Two-electron density-matrix bounds for CSb, (7e, 7o)

The bond length is set to 1.89 Å. H is the Coulomb Hamiltonian of 7 electrons in the 7 natural orbitals of a ²A₁ CASSCF/def2-SVP (core potential on Sb) solution, with 11 inner orbitals (6 a₁, 1 a₂, 2 b₁, 2 b₂) kept full. This finite model is defined by its integrals in double precision, and its lower bounds say nothing about the continuum.

Orbitals (C2v labels; main atomic weights):
1 (a₁): σ; C 2s 55%, Sb 5p 38%
2 (b₁), 3 (b₂): π; Sb 5p 52%, C 2p 47%
4 (a₁): σ on C; C 2p 68%, C 2s 23%
5 (b₁), 6 (b₂): π*; C 2p 53%, Sb 5p 47%
7 (a₁): σ*; Sb 5p 49%, C 2p 22%

The determinant Φ with occupations |2221000⟩ and unpaired spins up lies at −276.8936 hartree. E is H's lowest doublet eigenvalue, in millihartree (mEh) from there, and −E will be called the correlation energy. How closely does each positivity condition bound E, and what does it forbid?

Energy bounds are rounded outwards (lower ones down, upper ones up). The gaps and percentages that follow come from the printed numbers, and are rounded down where marked ≥.

⟨H⟩ is linear in the one- and two-electron density matrices (the moments), so its minimum under conditions that every state obeys is a lower bound, here certified in interval arithmetic. The minimizing moments are called the optimum. With annihilators a, occupations n = a†a and their total N, ⟨B†B⟩ ≥ 0 for any linear combination B of monomials aa (D), a†a† (Q) or a†a (G). For aaa (T1) or a†aa (T2), the three-electron terms cancel in ⟨B†B + BB†⟩ ≥ 0. With S_z = S = 1/2, the sum rules are ⟨X(N↑ − 4)⟩ = ⟨X(N↓ − 3)⟩ = ⟨XS₊⟩ = 0 for X = 1 or a†a. They fix 6 ↑↑, 12 ↑↓ and 3 ↓↓ electron pairs, and 3, 12 and 6 hole pairs. The 503 distinct moments fill blocks of these sizes.
operators | A₁ | A₂ | B₁ | B₂
D, Q, ΔS_z = 0 | 17 | 8 | 12 | 12
D, Q, ΔS_z = ±1 | 5 | 4 | 6 | 6
G, ΔS_z = 0 | 34 | 16 | 24 | 24
G, ΔS_z = ±1 | 17 | 8 | 12 | 12
T1, ΔS_z = ±1/2 | 39 | 36 | 36 | 36
T1, ΔS_z = ±3/2 | 7 | 12 | 8 | 8
T2, ΔS_z = ±1/2 | 138 | 108 | 122 | 122
T2, ΔS_z = ±3/2 | 39 | 36 | 36 | 36

H couples Φ by V = 121 mEh to a function with occupations |2021200⟩ that lies Δ = 383 above it, so those two alone reach about Δ/2 − √(V² + Δ²/4) = −35. Full CI (208 ²A₁ functions) gives a state Ψ with the leading weights |2221000⟩ 0.800, |2021200⟩ 0.034, |2201020⟩ 0.034, |2111110⟩ 0.031, |2121100⟩ 0.025, |2211010⟩ 0.025 and occupations 1.959, 1.837, 1.837, 1.004, 0.167, 0.167, 0.030. Ψ proves E ≤ −139.081 and is numerically exact, so a lower bound's gap to that is its own slack. Among cheaper upper bounds, CISD (47 functions) gives −120.9, CISDT (123 functions) gives −125.4 and CISDTQ (185 functions) gives −138.31, with excitations counted by orbital occupations.

In the ladder, Pauli caps each spin orbital at one electron. An eigenvalue is the least value of a condition's mean square over B with coefficients of norm 1, and the last column has those below −10⁻⁵ of the next two conditions, at each optimum.
conditions | E ≥ | gap | gap over −E | seconds | eigenvalues
D | −1946 | 1806.919 | 1299% | 0.09 | Q −2.3, G −8.0
D+Pauli | −1575 | 1435.919 | 1032% | 0.09 | Q −0.92, G −4.2
DQ | −803 | 663.919 | 477% | 0.09 | G −1.5, T1 −0.44
DG | −167.8 | 28.719 | 21% | 0.2 | Q −0.081, T1 −0.078
DQG | −158.18 | 19.099 | 14% | 0.2 | T1 −0.026, T2 −0.029
DQG+T1 | −148.36 | 9.279 | 6.7% | 0.3 | T2 −0.0091
DQG+T2 | −140.887 | 1.806 | 1.3% | 1.9 | T1 −0.00007
DQG+T1+T2 | −140.886 | 1.805 | 1.3% | 2.5 | –

D alone lets orbital 4 [σ on C] hold 3.09 electrons, and Pauli closes 21% of the D gap.

The D+Pauli optimum violates Q, for example on orbitals 1 [σ] and 4 [σ on C]. Take B₁ = a†₁↑a†₁↓ and B₂ = a†₄↑a†₄↓.
rounded mean of | Ψ | D+Pauli
B₁†B₁ = (1−n₁↑)(1−n₁↓) = 1 − n₁↑ − n₁↓ + n₁↑n₁↓ | 0.006 | 0.746
B₂†B₂ = (1−n₄↑)(1−n₄↓) = 1 − n₄↑ − n₄↓ + n₄↑n₄↓ | 0.007 | 0.490
B₁†B₂ = a₁↓a₁↑a†₄↑a†₄↓ = a†₄↑a†₄↓a₁↓a₁↑ | 0.000 | −1.306
In the last column the cross term's size exceeds the Cauchy–Schwarz limit √(0.746×0.490) = 0.605. For B = B₁ + B₂, ⟨B†B⟩ = 0.746 + 0.490 − 2×1.306 = −1.376, against 0.013 in Ψ. In all, Q closes 54% of the D+Pauli gap. Imposing this 2×2 block alone gives E ≥ −1519, or 7.3% of the gain from Q. All of Q on these 2 orbitals gives E ≥ −1446, or 17% of that gain.

The DQ optimum violates G, for example on orbitals 2, 3 [π] and 5, 6 [π*]. Take B₁ = a†₆↑a₃↑ and B₂ = a†₂↓a₅↓.
rounded mean of | Ψ | DQ
B₁†B₁ = n₃↑(1−n₆↑) = n₃↑ − n₃↑n₆↑ | 0.899 | 0.465
B₂†B₂ = (1−n₂↓)n₅↓ = n₅↓ − n₂↓n₅↓ | 0.064 | 0.049
B₁†B₂ = a†₃↑a₆↑a†₂↓a₅↓ = a†₂↓a†₃↑a₆↑a₅↓ | 0.103 | 0.390
In the last column the cross term's size exceeds the Cauchy–Schwarz limit √(0.465×0.049) = 0.151. For B = B₁ − B₂, ⟨B†B⟩ = 0.465 + 0.049 − 2×0.390 = −0.266, against 0.757 in Ψ. In all, G closes 97% of the DQ gap. Imposing this 2×2 block alone gives E ≥ −801, or 0.3% of the gain from G. All of G on these 4 orbitals gives E ≥ −679, or 19% of that gain.

The DG optimum violates Q, for example on orbital 4 [σ on C]. For B = a†₄↑a†₄↓, B†B = (1−n₄↑)(1−n₄↓) = 1 − n₄↑ − n₄↓ + n₄↑n₄↓ has the mean 0.007 in Ψ, but −0.023 in that optimum. In all, Q closes 33% of the DG gap. Imposing this inequality alone gives E ≥ −167.3, or 5.2% of the gain from Q.

The DQG optimum violates T1, for example on orbitals 1 [σ], 4 [σ on C] and 5 [π*]. Take B₁ = a₅↓a₄↓a₁↑ and B₂ = a₅↓a₄↓a₄↑ (braces are anticommutators).
rounded mean of | Ψ | DQG
{B₁†, B₁} = n₁↑n₄↓n₅↓ + (1−n₁↑)(1−n₄↓)(1−n₅↓) = 1 − n₁↑ − n₄↓ − n₅↓ + n₁↑n₄↓ + n₁↑n₅↓ + n₄↓n₅↓ | 0.011 | 0.005
{B₂†, B₂} = n₄↑n₄↓n₅↓ + (1−n₄↑)(1−n₄↓)(1−n₅↓) | 0.006 | −0.003
{B₁†, B₂} = [n₄↓n₅↓ − (1−n₄↓)(1−n₅↓)]a†₁↑a₄↑ = −(1 − n₄↓ − n₅↓)a†₁↑a₄↑ | −0.004 | −0.012
The last column's −0.003 for B₂ is already impossible, and the cross term makes it worse. For B = B₁ + B₂, ⟨B†B + BB†⟩ = 0.005 − 0.003 − 2×0.012 = −0.022, against 0.009 in Ψ. In all, T1 closes 51% of the DQG gap. Imposing this 2×2 block alone gives E ≥ −158.07, or 1.1% of the gain from T1. All of T1 on these 3 orbitals gives E ≥ −158.04, or 1.4% of that gain.

The DQG optimum violates T2, for example on orbitals 2, 3 [π] and 4 [σ on C]. For B = a†₄↑a₃↓a₂↓, {B†, B} = n₂↓n₃↓(1−n₄↑) + (1−n₂↓)(1−n₃↓)n₄↑ = n₄↑ + n₂↓n₃↓ − n₂↓n₄↑ − n₃↓n₄↑ has the mean 0.012 in Ψ, but −0.005 in that optimum. In all, T2 closes 91% of the DQG gap. Imposing this inequality alone gains next to nothing. All of T2 on these 3 orbitals gains next to nothing.

The DQG+T1 optimum violates T2, for example on orbitals 1 [σ], 2 [π], 4 [σ on C], 5 [π*] and 7 [σ*]. Take B₁ = a†₂↑a₅↓a₁↓, B₂ = a†₁↑a₄↓a₁↓, B₃ = a†₄↑a₇↓a₁↓ and B₄ = a†₁↑a₇↓a₁↓.
rounded mean of | Ψ | DQG+T1
{B₁†, B₁} = n₁↓(1−n₂↑)n₅↓ + (1−n₁↓)n₂↑(1−n₅↓) = n₂↑ − n₁↓n₂↑ + n₁↓n₅↓ − n₂↑n₅↓ | 0.05862 | 0.06242
{B₂†, B₂} = (1−n₁↑)n₁↓n₄↓ + n₁↑(1−n₁↓)(1−n₄↓) | 0.01249 | 0.01113
{B₃†, B₃} = n₁↓(1−n₄↑)n₇↓ + (1−n₁↓)n₄↑(1−n₇↓) | 0.01323 | 0.01097
{B₄†, B₄} = (1−n₁↑)n₁↓n₇↓ + n₁↑(1−n₁↓)(1−n₇↓) | 0.01254 | 0.00952
{B₁†, B₂} = −[n₁↓ + (1−n₁↓)]a†₁↑a†₅↓a₄↓a₂↑ = −a†₁↑a†₅↓a₄↓a₂↑ | −0.00859 | −0.00987
{B₁†, B₃} = −[n₁↓ + (1−n₁↓)]a†₄↑a†₅↓a₇↓a₂↑ = −a†₄↑a†₅↓a₇↓a₂↑ | 0.00326 | 0.00435
{B₁†, B₄} = −[n₁↓ + (1−n₁↓)]a†₁↑a†₅↓a₇↓a₂↑ = −a†₁↑a†₅↓a₇↓a₂↑ | −0.00683 | −0.00766
{B₂†, B₃} = −[n₁↓ + (1−n₁↓)]a†₄↑a†₄↓a₇↓a₁↑ = −a†₄↑a†₄↓a₇↓a₁↑ | −0.00051 | −0.00106
{B₂†, B₄} = [(1−n₁↑)n₁↓ − n₁↑(1−n₁↓)]a†₄↓a₇↓ = −(n₁↑ − n₁↓)a†₄↓a₇↓ | −0.00610 | −0.00758
{B₃†, B₄} = −[n₁↓n₇↓ − (1−n₁↓)(1−n₇↓)]a†₁↑a₄↑ = (1 − n₁↓ − n₇↓)a†₁↑a₄↑ | −0.00213 | −0.00518
For B = B₁ + 3B₂ + B₃ + 3B₄, the last column gives ⟨B†B + BB†⟩ = 0.06242 + 9×0.01113 + 0.01097 + 9×0.00952 − 6×0.00987 + 2×0.00435 − 6×0.00766 − 6×0.00106 − 18×0.00758 − 6×0.00518 = −0.01112, against 0.08548 in Ψ. In all, T2 closes 81% of the DQG+T1 gap. Imposing this 4×4 block alone gains next to nothing. All of T2 on these 5 orbitals gives E ≥ −147.59, or 10% of the gain from T2.

The optima's moments, here and above, are uncertified. In this selection, n with no arrow counts both spins, and S is an orbital's spin.
rounded mean of | Ψ | DQG+T1+T2 | DQG+T1 | DQG | DQ
n₁ | 1.959 | 1.957 | 1.952 | 1.941 | 1.526
n₂, n₃ | 1.837 | 1.830 | 1.814 | 1.798 | 1.325
n₄ | 1.004 | 1.005 | 1.024 | 1.059 | 1.122
n₅, n₆ | 0.167 | 0.173 | 0.179 | 0.181 | 0.643
n₇ | 0.030 | 0.032 | 0.037 | 0.042 | 0.418
a†₅↑a†₅↓a₂↓a₂↑ | −0.191 | −0.193 | −0.197 | −0.190 | −0.363
a†₇↑a†₇↓a₁↓a₁↑ | −0.054 | −0.055 | −0.062 | −0.072 | −0.132
a†₅↑a†₅↓a₁↓a₁↑ | −0.036 | −0.036 | −0.051 | −0.070 | −0.029
S₂·S₃ | −0.020 | −0.022 | −0.025 | −0.033 | 0.037
S₂·S₄ | −0.015 | −0.015 | −0.017 | −0.017 | −0.014

So −140.886 ≤ E ≤ −139.081. CISD provably holds at least 120.9/158.18 ≥ 76.4% of the correlation energy by DQG, and 120.9/140.886 ≥ 85.8% by DQG+T1+T2.